Building the Kantorovich potential of four electrons on 10 sites of a triangular lattice

A finite lattice model has four electrons, at most one per site. Along two unit vectors at 60°, the sites are A (4,0), B (3,1), C (4,1), D (5,1), E (1,2), F (2,2), G (3,2), H (4,2), J (0,3), K (2,3):

       A
      B C D
   E F G H
  J   K

The Coulomb pair energy 100/r is rounded to w = 100, 58, 50, 38, 33, 29, 28, 23 at squared distances r² = 1, 3, 4, 7, 9, 12, 13, 19. The mean occupations are ρ = A 0.4, B 0.6, C 0.4, D 0.2, E 0.2, F 0.6, G 0.6, H 0.4, J 0.2, K 0.4. A plan is a mixture of configurations (lists of occupied sites) with these means, and V is the least mean repulsion of any plan. No quantum state with these occupations has less.

The pair energies are
    B   C   D  E   F   G   H   J   K
A 100 100  58 38  50  58  50  28  38
B     100  50 58 100 100  58  38  58
C         100 38  58 100 100  29  50
D             28  38  58 100  23  38
E                100  50  33 100  58
F                    100  50  58 100
G                        100  38 100
H                             28  58
J                                 50

Given any potential u on the sites, call a configuration's repulsion minus its sum of u its net energy. If c is the lowest of the 210 net energies, averaging gives V ≥ c + Σ u_i ρ_i. Start from the potential of ρ less the one unit of charge nearest the site (its own first), rounded: u = A 165, B 236, C 228, D 136, E 137, F 222, G 252, H 180, J 104, K 182. The lowest is BCJK, with c = 325 − 236 − 228 − 104 − 182 = −425, so V ≥ −425 + 803.4 = 378.4.

If every lowest configuration has at most k electrons in a set S, but ρ(S) > k, raising u on S by δ gains δ(ρ(S) − k), until a fuller configuration ties. Each step scans many sets for an S with a large gain. It lists the configurations that are lowest, then one that ties with them soonest and its present net energy.
1. S = BFGHK has ρ = 2.6 but gets 2 from BCJK. BEHK has 3 there, at 323 − 236 − 137 − 180 − 182 = −412, so δ = 13. Now u = (165, 249, 228, 136, 137, 235, 265, 193, 104, 195), c = −451, V ≥ 386.2.
2. S = ABCDF has ρ = 2.2 but gets at most 2 from BCJK, BEHK, BHJK. BCFK has 3 there, at 466 − 249 − 228 − 235 − 195 = −441, so δ = 10. Now u = (175, 259, 238, 146, 137, 245, 265, 193, 104, 195), c = −471, V ≥ 388.2.
3. S = DEG has ρ = 1 but gets none from BCFK, BCJK. ADFG has 2 there, at 362 − 175 − 146 − 245 − 265 = −469, so δ = 2/2 = 1. Now u = (175, 259, 238, 147, 138, 245, 266, 193, 104, 195), c = −471, V ≥ 389.2.
4. S = E has ρ = 0.2 but gets none from ADFG, AFGH, BCFK, BCJK, BDFG. BCEK has 1 there, at 362 − 259 − 238 − 138 − 195 = −468, so δ = 3. Now u = (175, 259, 238, 147, 141, 245, 266, 193, 104, 195), c = −471, V ≥ 389.8.

The lowest configurations can now be mixed into ρ, and such a plan attains the bound:
probability | configuration | repulsion | sum of u
0.4 | AFGH | 50 + 58 + 50 + 100 + 50 + 100 = 408 | 879
0.2 | BCEK | 100 + 58 + 58 + 38 + 50 + 58 = 362 | 833
0.2 | BCJK | 100 + 38 + 58 + 29 + 50 + 50 = 325 | 796
0.2 | BDFG | 50 + 100 + 100 + 38 + 58 + 100 = 446 | 917
Hence V = 0.4·408 + 0.2·362 + 0.2·325 + 0.2·446 = 389.8, which is 117.68 below the mean field, Σ_{i<j} w_ij ρ_i ρ_j = 507.48. Relative to that 117.68, the gap was 9.7% initially, 3.1% after step 1, 1.4% after step 2 and 0.51% after step 3.

Since c doesn't depend on ρ, the same u is a tangent bound for every other density:
charge moved | tangent bound | exact | an optimal plan
0.2 from A to E | 389.8 − 0.2·34 = 383 | 384.2 | 0.2 AFGH + 0.2 BCEK + 0.2 BDEG + 0.2 BFHK + 0.2 CFGJ
0.2 from A to J | 389.8 − 0.2·71 = 375.6 | 376.8 | 0.2 AFGH + 0.2 BCEK + 0.2 BDGJ + 0.2 BFHK + 0.2 CFGJ
0.2 from D to E | 389.8 − 0.2·6 = 388.6 | 393.4 | 0.2 AFGH + 0.2 AFGJ + 0.2 BCEK + 0.2 BCFK + 0.2 BEGH
0.2 from D to H | 389.8 + 0.2·46 = 399 | 401.2 | 0.4 AFGH + 0.2 BCEK + 0.2 BCFK + 0.2 BGHJ